Quantum Max Cut on a bipartite graph with 6 vertices and 6 edges

On 6 qubits, hᵢⱼ = (1 − SWAPᵢⱼ)/2 projects on a singlet. Bound the top eigenvalue λ of Σ hᵢⱼ over the 6 edges 1–2, 2–3, 2–5, 3–4, 4–5, 5–6.

Bounds are rounded outwards (lower ones down, upper ones up). Percentages come from the printed bounds, and the share of λ that the matching achieves is rounded down.

Any state's score bounds λ from below. A maximum cut, {1,3,5} | {2,4,6}, takes every edge, and scores 6/2 as a product state. Singlets on the matching 1–2, 3–4, 5–6 leave 1/4 on the other edges, and score 3 + 3/4 = 3.75.

From above, a star of d edges has Σh ≤ (d+1)/2, so the positive parts of 2⟨h⟩ − 1 form a fractional matching. Its dual, yᵢ + yⱼ ≥ 1 with y = 1 on {1,3,5} (0 elsewhere), gives λ ≤ (6 + 3)/2 = 4.5.

Squares of Hermitian operators are nonnegative, and expand by h² = h and {hᵢⱼ, hᵢₖ} = (hᵢⱼ + hᵢₖ − hⱼₖ)/2. Images are under (1 6)(2 5)(3 4).
  (2 − (h₁₂ + h₂₃ + h₂₅))² = 4 − 2(h₁₂ + h₂₃ + h₂₅) − 0.5(h₁₃ + h₁₅ + h₃₅), weight 1, 2 images
  (3 − 2h₁₂ − (h₂₃ + h₂₅))² = 9 − 6h₁₂ − 3.5(h₂₃ + h₂₅) − (h₁₃ + h₁₅) − 0.5h₃₅, weight 1, 2 images
  (7 − 5h₁₂ − 3h₂₃ − 2h₂₅)² = 49 − 32.5h₁₂ − 22.5h₂₃ − 16h₂₅ − 7.5h₁₃ − 5h₁₅ − 3h₃₅, weight 7, 2 images
  (7 − 3h₂₃ − 6h₃₄)² = 49 − 24h₂₃ − 39h₃₄ − 9h₂₄, weight 3, 2 images
The weighted sum is ≥ 0, with constant 2×4 + 2×9 + 2×7×49 + 2×3×49 = 1006. Dropping non-edges, each coefficient of −h should reach 235:
  1–2, 5–6: 2 + 6 + 7×32.5 = 235.5
  2–3, 4–5: 2 + 3.5 + 7×22.5 + 3×24 = 235
  2–5: 2×2 + 2×3.5 + 2×7×16 = 235
  3–4: 2×3×39 = 234, short by 1
Since h ≤ 1, λ ≤ (1006 + 1)/235 < 4.2852.

Diagonalization certifies 4.16658 ≤ λ ≤ 4.16659. Measured from the lower end, the stars are 8.0% off and these squares 2.8%. At level k of a hierarchy, a semidefinite program finds the best sum of squares of degree-k polynomials in Paulis or swaps:
  Pauli level 1 (9 moments): λ ≤ 6.0001, 44% off
  swap level 1 (36 moments): λ ≤ 4.16708, 0.012% off
  Pauli level 2 (36 moments): λ ≤ 4.16659, <0.001% off
  swap level 2 (47 moments, 0.2 s): λ ≤ 4.16659, <0.001% off

Total spin 3 scores 0. For each lower total spin S, the top eigenvalue, and its bound from swap level 1 with ⟨hS²⟩ = S(S+1)⟨h⟩ imposed:
  S = 2, irrep [5,1], dimension 6 − 1 = 5: x/2 ≈ 2.407, where x³ − 8x² + 17x − 8 = 0; bound 2.407
  S = 1, irrep [4,2], dimension 15 − 6 = 9: 3.753; bound 3.763
  S = 0, irrep [3,3], dimension 20 − 15 = 5: x/2 ≈ 4.167, where x⁴ − 20x³ + 140x² − 404x + 396 = 0; bound 4.167
Only S = 0 has a bound reaching λ.

By the printed squares alone, the matching achieves 3.75/4.2852 ≥ 87.5% of λ.